Is there a gap in a weighted Motzkin chain?

Each site of an infinite chain has the states |0⟩, |u⟩, |d⟩, and H = Σhᵢ, where hᵢ acts on 2 consecutive sites as P₁ + P₂ + P₃, with orthogonal projectors on
P₁: |0u⟩ − 4|u0⟩
P₂: 2|d0⟩ − 3|0d⟩
P₃: 2|00⟩ − 3|ud⟩
Bound Δ, the infimum of the positive spectrum over all finite defects and domain walls between zero-energy states.

All bounds are rounded outwards (lower ones down, upper ones up). The percentage width comes from the printed bounds.

The moves conserve the count N(u) − N(d). Up to period 3, the repeating patterns on which no term acts are u and d.

Upper bounds. H maps a finite defect in such patterns only to other shapes and positions of it, and any positive level among these is at least Δ (z is the Bloch phase per step, tried at ±1). A search of hundreds of defects for low levels gave these examples:
- …uuu 0 uuu… only hops, in steps of 1. On it 17H = 17 − 4z − 4z⁻¹. At z = 1 this is 9/17.
- …ddd 0 ddd… only hops, in steps of 1. On it 13H = 13 − 6z − 6z⁻¹. At z = 1 this is 1/13.
- …ddd 0dd0d0 uuu… reaches more than 1000 shapes. Keeping 3, 10, 40, 200, 1000 of them, always adding the narrowest neighbour (widths up to 6, 6, 6, 8, 12), and minimizing ⟨H²⟩/⟨H⟩, which ignores zero modes, gives Δ ≤ 1.90, 0.746, 0.247, 0.0834, 0.0111.

On 3 sites, h₁+h₂ splits the strings on which it acts into connected classes:
000 0ud u0d ud0: [[136,−102,0,−102], [−102,166,−52,0], [0,−52,361,−102], [−102,0,−102,221]]/221, eigenvalues 0.0124, 0.843, 1.16, 1.99
00u 0u0 u00 uud udu: [[81,−52,0,0,−102], [−52,221,−52,0,0], [0,−52,276,−102,0], [0,0,−102,153,0], [−102,0,0,0,153]]/221, eigenvalues 0, 0.410, 0.877, 1.12, 1.59
00d 0d0 udd d00 dud: [[13,−6,−6,0,0], [−6,13,0,−6,0], [−6,0,9,0,0], [0,−6,0,8,−6], [0,0,0,−6,9]]/13, eigenvalues 0, 0.308, 0.795, 1.21, 1.69
0uu u0u uu0: [[1,−4,0], [−4,17,−4], [0,−4,16]]/17, eigenvalues 0, 13/17, 21/17
0du d0u du0: [[153,−102,0], [−102,81,−52], [0,−52,208]]/221, characteristic polynomial x(221x² − 442x + 217), eigenvalues 0, 0.865, 1.13
0dd d0d dd0: [[9,−6,0], [−6,13,−6], [0,−6,4]]/13, eigenvalues 0, 7/13, 19/13

Lower bounds. Let εₘ be the least nonzero level of m consecutive terms with open ends. Terms more than 1 apart commute, so their products are ≥ 0, and ‖h‖ ≤ 1. Squaring the block and adding its translates, as Knabe did, then gives Δ ≥ (mεₘ − 1)/(m − 1), which no length below makes positive. More flexibly, a semidefinite program makes Σᵢⱼhᵢhⱼ/(m − |i − j|) − γΣhᵢ/m + Y⊗1 − 1⊗Y ≥ 0 on the block, where Y acts on the excited states of m − 1 terms, within each class of strings that they connect. Over all translates Y cancels and only distant products are missing, so H² ≥ γH and Δ ≥ γ.
m | largest matrix | εₘ ≥ | in the class of | unknowns in Y | γ | seconds
2 | 5 | 0.0124 | 000 | 3 | fails (≈ −0.42) | 0.02
3 | 12 | 0.00861 | 000d | 39 | fails (≈ −0.041) | 0.04
4 | 30 | 0.00732 | 000dd | 333 | 0.00339 | 0.2
5 | 76 | 0.00682 | 000ddd | 2550 | 0.00590 | 8
6 | 196 | 0.00657 | 000dddu | – | not run | 0.2

What mattered at m = 4. Each version of that inequality is limited by a worst block state (uncertified), whose products at distance 0, 1, … add up to about the best γ, in units of its energy. With Y = 0 it has 50, 50, <1, ≈0% of its energy on successive terms, whereas Y forces equal shares.
version | % of its energy in the leading parts of h | products by distance | γ
Y = 0 | P₂: 44, P₁: 36, P₃: 20 | 1.000, −1.321, 0.006, 0.0001 | none
no products beyond distance 1 | P₂: 65, P₃: 27, P₁: 8 | 1.000, −1.135 | none
full | P₂: 47, P₁: 33, P₃: 20 | 1.0000, −1.0168, 0.0198, 0.0004 | 0.00339

So 0.00590 ≤ Δ ≤ 0.0111, a width of 47% of the upper bound.